Moment hierarchy for a Kitaev–Heisenberg-type model on the hyperhoneycomb lattice, K = (−1, −1, −1), J = −0.3

Spins 1/2 with Pauli matrices σ = (X, Y, Z) sit on the infinite hyperhoneycomb lattice (the three-coordinated net (10,3)-b). Its 3D cell has eight sites (A1 to A4, B1 to B4), and A2(0,−1,0) is A2 shifted by (0,−1,0) cells. Each cell's twelve bonds form three symmetry classes:
class 1, K₁ = −1: x-bonds A1–B1, A2–B3, A3–B2, A4–B4 (making dimers)
class 2, K₂ = −1: y-bonds A1–A2(0,−1,0), A3–A4(0,−1,0); z-bonds A1–A2, A3–A4 (making chains)
class 3, K₃ = −1: y-bonds B1–B2, B3–B4(−1,0,−1); z-bonds B1–B2(−1,0,0), B3–B4(0,0,−1) (making chains)
H = Σ K σᵞᵢσᵞⱼ + J Σ σᵢ·σⱼ counts each bond once, with J = −0.3. Here γ is the bond's own axis. Bound the ground-state energy per site, e.

Bounds and proved ranges are rounded outwards (lower ends down, upper ends up), and a tiny safety margin can shift even round values. Gaps and percentages come from the printed numbers.

Let k₁, k₂, k₃ be the means of ⟨σᵞσᵞ⟩ over each class and c₁, c₂, c₃ those of ⟨σ·σ⟩ over each class. Then e = −0.5 k₁ − 0.5 k₂ − 0.5 k₃ − 0.15 c₁ − 0.15 c₂ − 0.15 c₃. A symmetry that permutes the bonds' axes permutes X, Y and Z with them, by a rotation that includes time reversal if the permutation is odd. One bond is diagonal in Bell states, with levels 1.9, 0.7, −1.3, −1.3. Term by term, e ≥ −(3/2) × 1.3 = −1.9500.

Any state bounds e from above. These repeat a unit along the given cell vectors, perhaps with commuting or disjoint gates on top, so that interval arithmetic can evaluate them on the infinite lattice.
optimized unit | repeated by | e ≤
eight unentangled spins | (1,0,0) (0,1,0) (0,0,1) | −0.95 + 10⁻⁶
eight spins with 12 commuting gates exp(−iθSᶻSᶻ), one a bond, in local axes | (1,0,0) (0,1,0) (0,0,1) | −1.0975
one 16-site cluster | (1,1,0) (1,−1,0) (0,0,1) | −1.0664
one 16-site cluster joined by two 4-site, two 3-site and one 2-site gate | (1,0,0) (0,2,0) (0,1,−1) | −1.1046

The matrix ⟨P†Q⟩ over any list of operators is positive semidefinite in every state. A ground state averaged over symmetries keeps its energy, so entries can be equated under translations and 8 point operations, and many vanish or coincide by spin symmetries and time reversal. Optimizing over the remaining entries, or moments, is a semidefinite program, whose dual certificate is verified in interval arithmetic. Lists are centred on A1 and B1, with 1 included, and reach is the sum of an operator's sites' distances from the centre, in bonds. For example, with A1, B1, A2(0,−1,0), A2 as sites 0 to 3, the matrix's real part includes
P \ Q | X₀ | X₁ | X₂ | iZ₀Y₂ | iZ₀Y₃
X₀ | 1 | k₁ | ⟨X₀X₂⟩ | k₂ | ⟨Y₀Y₃⟩
X₁ | k₁ | 1 | ⟨X₁X₂⟩ | 0 | 0
X₂ | ⟨X₀X₂⟩ | ⟨X₁X₂⟩ | 1 | −⟨Y₀Y₃⟩ | 0
iZ₀Y₂ | k₂ | 0 | −⟨Y₀Y₃⟩ | 1 | ⟨Y₂Y₃⟩
iZ₀Y₃ | ⟨Y₀Y₃⟩ | 0 | 0 | ⟨Y₂Y₃⟩ | 1

rung | operators added (how many at each centre) | moments | e ≥ | relative gap to −1.1046 | seconds
1 | X, Y, Z to reach 1 (12+12); H's own bond strings to reach 1 (9+9) | 18 | −1.2842 | 16% | <0.1
2 | X, Y, Z to reach 2 (30+30); H's own bond strings to reach 3 (27+27) | 254 | −1.2842 | 16% | <0.1
3 | other Pauli strings on bonds to reach 3 (54+54) | 486 | −1.2082 | 9.4% | 0.1
4 | products of spins two steps apart to reach 2 (81+81) | 1264 | −1.1891 | 7.6% | 0.5
5 | three-spin products to reach 3 (243+243) | 1264 | −1.1533 | 4.4% | 0.6
6 | X, Y, Z to reach 3 (66+66); H's own bond strings to reach 5 (63+63); other Pauli strings on bonds to reach 5 (126+126) | 5437 | −1.1466 | 3.8% | 26
Three-spin products live on connected triples.

Starting from rung 5's −1.1533, each group of operators is either dropped or extended by one shell, and the extensions' gains were used to choose rung 6:
operators | e ≥ if dropped | next reach (how many) | moments | e ≥ if extended
X, Y, Z | −1.1533 | 3 (66+66) | 2687 | −1.1523
H's own bond strings | −1.1533 | 5 (63+63) | 2443 | −1.1517
other Pauli strings on bonds | −1.1533 | 5 (126+126) | 2835 | −1.1473
products of spins two steps apart | −1.1541 | not run | – | –
three-spin products | −1.1891 | not run | – | –
Dropping three-spin products costs most, 0.0358 or 74% of that rung's gap. Of the extensions that were run, that of other Pauli strings on bonds gains most, 0.006 or 12% of that rung's gap. Adding other Pauli strings on bonds gained 0.076 at first, but none of that is lost by dropping them now.

Rung 6 raises the −1.9500 found by hand to −1.1466, with a separate certificate that isn't printed. So −1.1466 ≤ e ≤ −1.1046, which is 0.1546 to 0.1966 below the unentangled state's −0.95. Diagonalizing 16 sites with periods (1,1,0) (1,−1,0) (0,0,1) gives an uncertified −1.1257. Minimizing and maximizing a mean under rung 5 and e ≤ −1.1046 bounds it too.
symmetry-averaged mean | rung 6, uncertified | best trial state | proved range
k₁ | 0.512 | 0.307 | 0.113 to 0.908
k₂ | 0.512 | 0.557 | 0.191 to 0.649
k₃ | 0.512 | 0.555 | not run
c₁ | 0.841 | 0.903 | not run
c₂ | 0.841 | 0.864 | not run
c₃ | 0.841 | 0.866 | 0.435 to 0.988

At other values of J, rung 5 and a state with commuting gates, its repeating unit and angles chosen afresh for each row, give these bounds, beside some of the rung's uncertified means:
J | e ≥ | e ≤ | relative gap | c₁ | c₂ | c₃
−0.9 | −1.9715 | −1.9374 | 1.8% | 0.95 | 0.95 | 0.95
−0.7 | −1.6902 | −1.6513 | 2.4% | 0.93 | 0.93 | 0.93
−0.5 | −1.4157 | −1.3702 | 3.3% | 0.90 | 0.90 | 0.90
−0.1 | −0.9161 | −0.8397 | 9.1% | 0.71 | 0.71 | 0.71
0.1 | −0.7546 | −0.6966 | 8.3% | 0.33 | 0.33 | 0.33
0.5 | −0.7501 | −0.7499 | 0.027% | −0.34 | −0.33 | −0.33